Bounds on the spin states of a dimer of edge-sharing t₂g ions with five electrons

The cluster has six orbitals and five electrons, with model parameters in eV:
- ion A: orbitals xz, yz and xy at ε = 0; U = 5, J = 0.8
- ion B: orbitals xz, yz and xy at ε = −0.5; U = 5, J = 0.8
Each atom has Σ εᵢnᵢ + U Σ nᵢ↑nᵢ↓, plus Kanamori's (U − 5J/2)nᵢnⱼ − 2J Sᵢ·Sⱼ + J(c†ᵢ↑c†ᵢ↓cⱼ↓cⱼ↑ + h.c.) for each pair of its orbitals. The hopping −t Σσ (c†ᵢσ cⱼσ + h.c.) has t = 1 for A(xy)–B(xy); t = −0.2 for A(xz)–B(yz) and A(yz)–B(xz).

E(S) is this finite model's lowest energy with total spin S, measured from 8.9 eV, the rounded minimum without hopping. Which spin is lowest, and how much of the Hilbert space does a proof need?

Bounds are rounded outwards (lower ones down, upper ones up). Unless stated otherwise, differences and percentages come from the printed numbers, and those marked ≤ are rounded up.

Write n(s) for an atom with n electrons and spin s. The atomic multiplets used below are
- A: 1(1/2) at 0; 2(1) at 2.6; 2(0) at 4.2; 3(3/2) at 7.8; 3(1/2) at 10.2 and 11.8; 4(1) at 19.6
- B: 1(1/2) at −0.5; 2(1) at 1.6; 2(0) at 3.2; 3(3/2) at 6.3; 3(1/2) at 8.7 and 10.3; 4(1) at 17.6

Sort the states of spin S into classes by the multiplet on each atom. If a state's parts have lengths xₖ, then ⟨H⟩ ≥ Σ fₖxₖ² − 2Σ τₖₗxₖxₗ, where fₖ is class k's atomic energy and τₖₗ, for l < k, is the norm of the hopping between two classes. So this comparison matrix's lowest eigenvalue bounds E(S) from below. H also conserves the parity of the electron count in each of {A(xz), B(yz)}, {A(yz), B(xz)} and {A(xy), B(xy)}, so each parity sector can have its own matrix, and E(S) is at least the least of their bounds. Numerically a lowest state lies in (odd, even, even) for S = 1/2 and (even, even, odd) for S = 3/2 and 5/2. There the matrix has 22 classes for S = 1/2, 10 classes for S = 3/2 and two classes for S = 5/2, of which the table lists the main ones.

class | A B | f | τ to earlier rows, S = 1/2 | τ to earlier rows, S = 3/2 | τ to earlier rows, S = 5/2 | x² at the bound, S = 5/2 | true weight
1 | 2(1) 3(3/2) | 0 | – | – | – | 0.621 | 0.621
2 | 3(3/2) 2(1) | 0.5 | 0.0667 to 1 | 0.667 to 1 | 1.00 to 1 | 0.379 | 0.379
3 | 2(0) 3(3/2) | 1.6 | no such state | – | no such state | – | –
4 | 3(3/2) 2(0) | 2.1 | no such state | – | no such state | – | –
5 | 2(1) 3(1/2) | 2.4 | 0.854 to 2 | 0.767 to 2, 1.01 to 4 | no such state | – | –
6 | 3(1/2) 2(1) | 2.9 | 0.854 to 1, 0.325 to 5 | 0.767 to 1, 1.01 to 3, 0.700 to 5 | no such state | – | –
7 | 2(0) 3(1/2) | 4 | 0.883 to 6 | no such state | no such state | – | –
8 | 2(1) 3(1/2) | 4 | 0.833 to 2, 0.294 to 6 | 0.183 to 2, 0.141 to 4, 0.520 to 6 | no such state | – | –
9 | 3(1/2) 2(0) | 4.5 | 0.883 to 5, 0.600 to 7, 0.563 to 8 | no such state | no such state | – | –
10 | 3(1/2) 2(1) | 4.5 | 0.833 to 1, 0.294 to 5, 0.563 to 7, 0.0500 to 8 | 0.183 to 1, 0.141 to 3, 0.520 to 5, 0.500 to 8 | no such state | – | –
11 | 2(0) 3(1/2) | 5.6 | 0.884 to 6, 0.510 to 9, 0.510 to 10 | no such state | no such state | – | –
12 | 3(1/2) 2(0) | 6.1 | 0.884 to 5, 0.510 to 7, 0.510 to 8, 0.325 to 11 | no such state | no such state | – | –
13 | 1(1/2) 4(1) | 8.7 | 1.18 to 1, 0.416 to 5, 0.797 to 7, 0.0707 to 8, 0.721 to 11 | 0.258 to 1, 0.200 to 3, 0.735 to 5, 0.707 to 8 | no such state | – | –
14 | 4(1) 1(1/2) | 10.2 | 1.18 to 2, 0.416 to 6, 0.797 to 9, 0.0707 to 10, 0.721 to 12 | 0.258 to 2, 0.200 to 4, 0.735 to 6, 0.707 to 10 | no such state | – | –

With their entries unrounded, the whole matrices' lowest eigenvalues are at least −0.7242, −0.7759 and −0.7808. Next, keep all states below a cut in f. Alone they give an upper bound. Keeping their coupling to the rest, whose own block is replaced by floors from its comparison matrix, gives a lower bound. For S = 5/2 the cuts keep 6, 6, 6, 6 and 6 of 6 states. The last row is a verified diagonalization, and the others took 0.9 s in all.

method | E(1/2) | E(3/2) | E(5/2)
classes by charge alone | ≥ −1.671 | ≥ −1.478 | ≥ −0.781
classes by multiplet | ≥ −1.053 | ≥ −1.100 | ≥ −0.781
classes by multiplet and parity | ≥ −0.725 | ≥ −0.776 | ≥ −0.781
cut at 1 eV | [−0.725, −0.166] | [−0.776, −0.462] | [−0.781, −0.780]
cut at 3 eV | [−0.725, −0.437] | [−0.636, −0.611] | [−0.781, −0.780]
cut at 6 eV | [−0.651, −0.450] | [−0.633, −0.620] | [−0.781, −0.780]
cut at 10 eV | [−0.554, −0.545] | [−0.633, −0.628] | [−0.781, −0.780]
cut at 16 eV | [−0.554, −0.552] | [−0.633, −0.632] | [−0.781, −0.780]
all states | [−0.5531, −0.5530] | [−0.6329, −0.6328] | [−0.7808, −0.7807]

For S = 5/2 the multiplet bound in the sector shown is tight to 10⁻⁶ eV before rounding. The ground state is a sextet, and the quartet is 147.8 to 148.0 meV higher. Given its upper bound, the rows down to classes by multiplet and parity already exclude the other spins shown. Successive intervals from S = 1/2 are in the ratio 1 : 1.85, where a Heisenberg coupling gives 1 : 5/3 and pure double exchange gives equal ones.

With every hopping scaled, the bound by multiplet and parity and a numerical eigenvector give these brackets.

factor | E(1/2) | E(3/2) | E(5/2) | width/|E(5/2)|
0.25 | [−0.03627, −0.03577] | [−0.0651, −0.0637] | [−0.10356, −0.10355] | ≤0.01%
0.5 | [−0.1507, −0.1421] | [−0.233, −0.216] | [−0.30902, −0.30901] | ≤0.01%
1.5 | [−1.929, −1.189] | [−1.550, −1.114] | [−1.27070, −1.27069] | ≤0.01%
2 | [−3.528, −1.994] | [−2.482, −1.799] | [−1.76557, −1.76556] | ≤0.01%